Temple and Lehmann bounds for a Klapisch-type model potential in the s wave

In the continuum in three dimensions, H = −½∇² + V(r) in atomic units, with V(r) = −(1 + 10e^(−4r) + 10r e^(−2r))/r. Bound the lowest level E with ℓ = 0, using N-term polynomials in r times r e^(−10r) or in r² times r e^(−30r²) as reduced radial functions. Errors are relative to the binding energy.

Bounds are rounded outwards (lower ones down, upper ones up), and Temple's parameter ρ is rounded down. Errors and the gap come from the printed numbers.

Temple's bound, E ≥ ⟨H⟩ − σ²/(ρ − ⟨H⟩) with σ² = ⟨H²⟩ − ⟨H⟩², follows from (H − E)(H − ρ) ≥ 0. It needs a ρ above ⟨H⟩ and no higher than the rest of this sector's spectrum. Interval arithmetic shows V ≥ 17.333 − 0.069312/sinh²(1.9r) − 19.19 coth(1.9r). That Eckart potential, a constant plus ½[s(s − 1)α²/sinh²(αr) − bα coth(αr)] with α = 1.9, s = 0.96 and b = 20.2, adds ½[−b²/(2n + 2s)² − α²(n + s)²] to that constant for n nodes. It therefore has its second level at 17.333 + ½[−(20.2/3.92)² − 3.724²] ≈ −2.88, so take ρ = −3. For reference, node counting gives −37.1012616 < E < −37.1012615. The tables give the N-term Ritz upper bound, that state's variance and Temple bound, and Lehmann's lower bound. Brackets give errors from the middle of the node count's interval.

For u = r e^(−10r), Hu/u = 9/r − 50 − 10e^(−2r) − 10e^(−4r)/r. ⟨1/r⟩ = 10, ⟨e^(−2r)⟩ = 1000/1331 ≈ 0.751315 and ⟨e^(−4r)/r⟩ = 125/18 ≈ 6.94444, so ⟨H⟩ ≈ −36.9576. The square is 81/r² − 900/r + 2500 − 180e^(−2r)/r + 1000e^(−2r) − 180e^(−4r)/r² + 1000e^(−4r)/r + 100e^(−4r) + 200e^(−6r)/r + 100e^(−8r)/r², so ⟨H²⟩ ≈ 16200.000 − 9000.000 + 2500.000 − 1487.603 + 751.315 − 30000.000 + 6944.444 + 57.870 + 1183.432 + 14285.714 ≈ 1435.17 and σ² ≈ 69.31. Temple subtracts 69.31/33.96 ≈ 2.041.
With u normalized and ru added, the matrices of 1, H and H² are S ≈ [[1, 0.15], [0.15, 0.03]], H ≈ [[−36.9576, −5.31156], [−5.31156, −0.559656]] and G ≈ [[1435.17, 269.126], [269.126, 105.194]]. From the unrounded entries, Ritz's equation is λ² + 9.988885λ − 1003.880 ≈ 0. Lehmann's bound, the best Temple bound in the span, is the root below ρ of det(G − ρH − λ(H − ρS)), here λ² − 217.9566λ − 9494.704 ≈ 0.
N | Ritz | its σ² | its Temple bound | Lehmann
1 | −36.95 (0.41%) | 69.3 | −39.0 (5.1%) | −39.0 (5.1%)
2 | −37.069 (0.087%) | 19.8 | −37.66 (1.5%) | −37.21 (0.29%)
3 | −37.1000 (0.0034%) | 1.35 | −37.140 (0.10%) | −37.1061 (0.013%)
4 | −37.101167 (0.00025%) | 0.135 | −37.1052 (0.011%) | −37.10163 (0.00099%)
6 | −37.10126102 (1.4×10⁻⁶%) | 0.00129 | −37.101299 (0.00010%) | −37.1012644 (7.7×10⁻⁶%)
At N = 6 (0.1 s), the Ritz state's innermost 1% of probability carries 87% of σ², and its outermost 1% carries 1%. The node count's ρ = −2.5 would take Lehmann's bound to −37.1012639 (6.3×10⁻⁶%).

For u = r e^(−30r²), Hu/u = −1/r + 90 − 1800r² − 10e^(−2r) − 10e^(−4r)/r. ⟨1/r⟩ = 4√15/√π ≈ 8.74039, ⟨r²⟩ = 1/40 = 0.025, ⟨e^(−2r)⟩ ≈ 0.752814 and ⟨e^(−4r)/r⟩ ≈ 5.68322, so ⟨H⟩ ≈ −28.1007. The square is 1/r² − 180/r + 8100 + 3600r − 324000r² + 3240000r⁴ + 20e^(−2r)/r − 1800e^(−2r) + 36000r²e^(−2r) + 20e^(−4r)/r² − 1800e^(−4r)/r + 100e^(−4r) + 36000r e^(−4r) + 200e^(−6r)/r + 100e^(−8r)/r², so ⟨H²⟩ ≈ 120.0 − 1573.3 + 8100.0 + 524.4 − 8100.0 + 3375.0 + 140.0 − 1355.1 + 615.0 + 1834.3 − 10229.8 + 57.5 + 2720.1 + 934.0 + 7288.5 ≈ 4451 and σ² ≈ 3661. Temple subtracts 3661/25.10 ≈ 145.86.
Adding r²u gives S ≈ [[1, 0.025], [0.025, 0.00104167]], H ≈ [[−28.1007, −0.697105], [−0.697105, 0.00169643]] and G ≈ [[4450.84, 48.9342], [48.9342, 2.95685]]. From the unrounded entries, Ritz's equation is λ² − 17.4723λ − 1280.70 ≈ 0. Lehmann's is λ² + 9.81943λ − 21138.6 ≈ 0.
N | Ritz | its σ² | its Temple bound | Lehmann
1 | −28.1 (24%) | 3660 | −174 (369%) | −174 (369%)
2 | −28.1 (24%) | 3680 | −175 (372%) | −151 (307%)
3 | −32.9 (11%) | 3580 | −153 (312%) | −109.2 (194%)
4 | −33.1 (11%) | 3770 | −159 (329%) | −103.4 (179%)
6 | −34.6 (6.7%) | 3820 | −156 (320%) | −87.0 (134%)
8 | −35.3 (4.9%) | 3810 | −154 (315%) | −77.7 (109%)
At N = 8 (1.8 s), the Ritz state's innermost 1% of probability carries 82% of σ², and its outermost 1% carries 1%.

With ρ = −3, the tables give at best −37.1012644 ≤ E ≤ −37.10126102, a gap of 9.1×10⁻⁶%.